Casimir inequalities for a spin-(3/2, 1, ½) Heisenberg strip with three sites, one square and four hexagons per cell

Each cell n ∈ ℤ has spins aₙ, bₙ and cₙ of lengths 3/2, 1 and ½ (ħ = 1), and

H = Σₙ [aₙ·bₙ + bₙ·cₙ₊₁ + aₙ·cₙ + bₙ·bₙ₊₁ + cₙ·aₙ₊₂].

Bound the ground-state energy per cell, e, in exact rationals by adding angular momenta.

Bounds and percentage ranges are rounded outwards (lower ends down, upper ends up), but a fraction's decimal after ≈ is rounded to the nearest. The gap and percentages come from the printed bounds.

Averaged over n, let x = ⟨aₙ·bₙ⟩, y = ⟨bₙ·cₙ₊₁⟩, z = ⟨aₙ·cₙ⟩, u = ⟨bₙ·bₙ₊₁⟩ and v = ⟨cₙ·aₙ₊₂⟩, so that e = x + y + z + u + v. A block here is two groups of spins, with one coupling inside each and one between them. The pairs in a group of total length A add up to [A(A + 1) − Σs(s + 1)]/2, and groups of lengths A ≥ B have a scalar product in [−B(A + 1), AB]. A block's lowest level is a linear inequality on the means, and a linear program combines these.

Single bonds give x ≥ −5/2, y ≥ −1, z ≥ −5/4, u ≥ −2 and v ≥ −5/4, so e ≥ −5/2 − 1 − 5/4 − 2 − 5/4 = −8.

Blocks of three spins:
- b₂·(b₁ + a₂) ≥ −1×(5/2 + 1), so x + u ≥ −7/2 (the last optimum had −9/2).
- c₂·(b₁ + a₂) ≥ −½×(5/2 + 1), so y + z ≥ −7/4 (was −9/4).
- c₂·(b₁ + a₄) ≥ −½×(5/2 + 1), so y + v ≥ −7/4 (was −9/4).
- c₁·(a₁ + a₃) ≥ −½×(3 + 1), so z + v ≥ −2 (was −5/2).
Then e = (x + u) + (1/2)(y + z) + (1/2)(y + v) + (1/2)(z + v) ≥ −7/2 − 7/8 − 7/8 − 1 = −25/4 = −6.25. An optimal point is x = −9/4, y = −3/4, z = −1, u = −5/4, v = −1.

Blocks of four spins:
- b₁·(a₁ + b₂ + c₂) ≥ −1×(3 + 1), so x + y + u ≥ −4 (was −17/4).
Then e = (x + y + u) + (z + v) ≥ −4 − 2 = −6. An optimal point is x = −5/2, y = −1/2, z = −5/4, u = −1, v = −3/4. Such blocks of five or six gain nothing in x, y, z, u and v alone.

All two-group blocks of up to six among nine consecutive spins (ordered a₁, b₁, c₁, a₂, …), with 24 unknowns, stay at −6.

From above, take products of blocks in which two groups at full length are coupled to their least total spin. The projection theorem gives the moments, and a bond between blocks has their product. Periods of 1, 2 and 3 cells were searched.
- Single spins, repeated every two cells: point a₁, b₂, c₂ up and b₁, c₁, a₂ down. Then x = −3/2, y = −1/2, z = −3/4, u = −1 and v = −3/4, so e ≤ −9/2 = −4.5.
- Pairs: nothing lower was found.
- Up to five spins, repeated every two cells: couple a₁ + b₂ + c₂ (spin 3) with b₁ to total spin 2, pointing up, so that ⟨a₁·b₁⟩ = −2, ⟨b₁·b₂⟩ = −4/3, ⟨b₁·c₂⟩ = −2/3, ⟨aᶻ₁⟩ = 4/3, ⟨bᶻ₂⟩ = 8/9, ⟨cᶻ₂⟩ = 4/9 and ⟨bᶻ₁⟩ = −2/3; point c₁, a₂ down. Then x = (−2 − 4/3)/2 = −5/3, y = (−2/3 − 4/9)/2 = −5/9, z = −2/3, u = (−4/3 − 16/27)/2 = −26/27 and v = −2/3, so e ≤ −122/27 ≈ −4.5185.

Numerically, locally translation-invariant density matrices on 8 spins certify e ≥ −5.756 (2 s for the best cluster tried), and a matrix-product state of bond dimension 32 certifies e ≤ −5.421 (2 s). The gap between the rational bounds −6 and −122/27 is 1.48, about 27% of |e| ≈ 5.421. By the numerical bounds, the rational lower bound's own error is 16 to 40% of that gap.

The matrix-product state has x = −1.971, y = −0.524, z = −0.938, u = −1.088 and v = −0.901 (uncertified). Its excess over −6, which includes its own error, is the sum of each inequality's slack times its multiplier:

inequality | slack | multiplier | product
x + y + u ≥ −4 | 0.417 | 1 | 0.417
z + v ≥ −2 | 0.161 | 1 | 0.161

These products, from the rounded means, add up to 0.578.

With coupling J on the v bonds, e = x + y + z + u + Jv. The inequalities above give:

J | optimal x, y, z, u, v | e ≥
0 to 1 | −5/2, −1/2, −5/4, −1, −3/4 | −21/4 − (3/4)J
1 to 4 | −5/2, −1/2, −3/4, −1, −5/4 | −19/4 − (5/4)J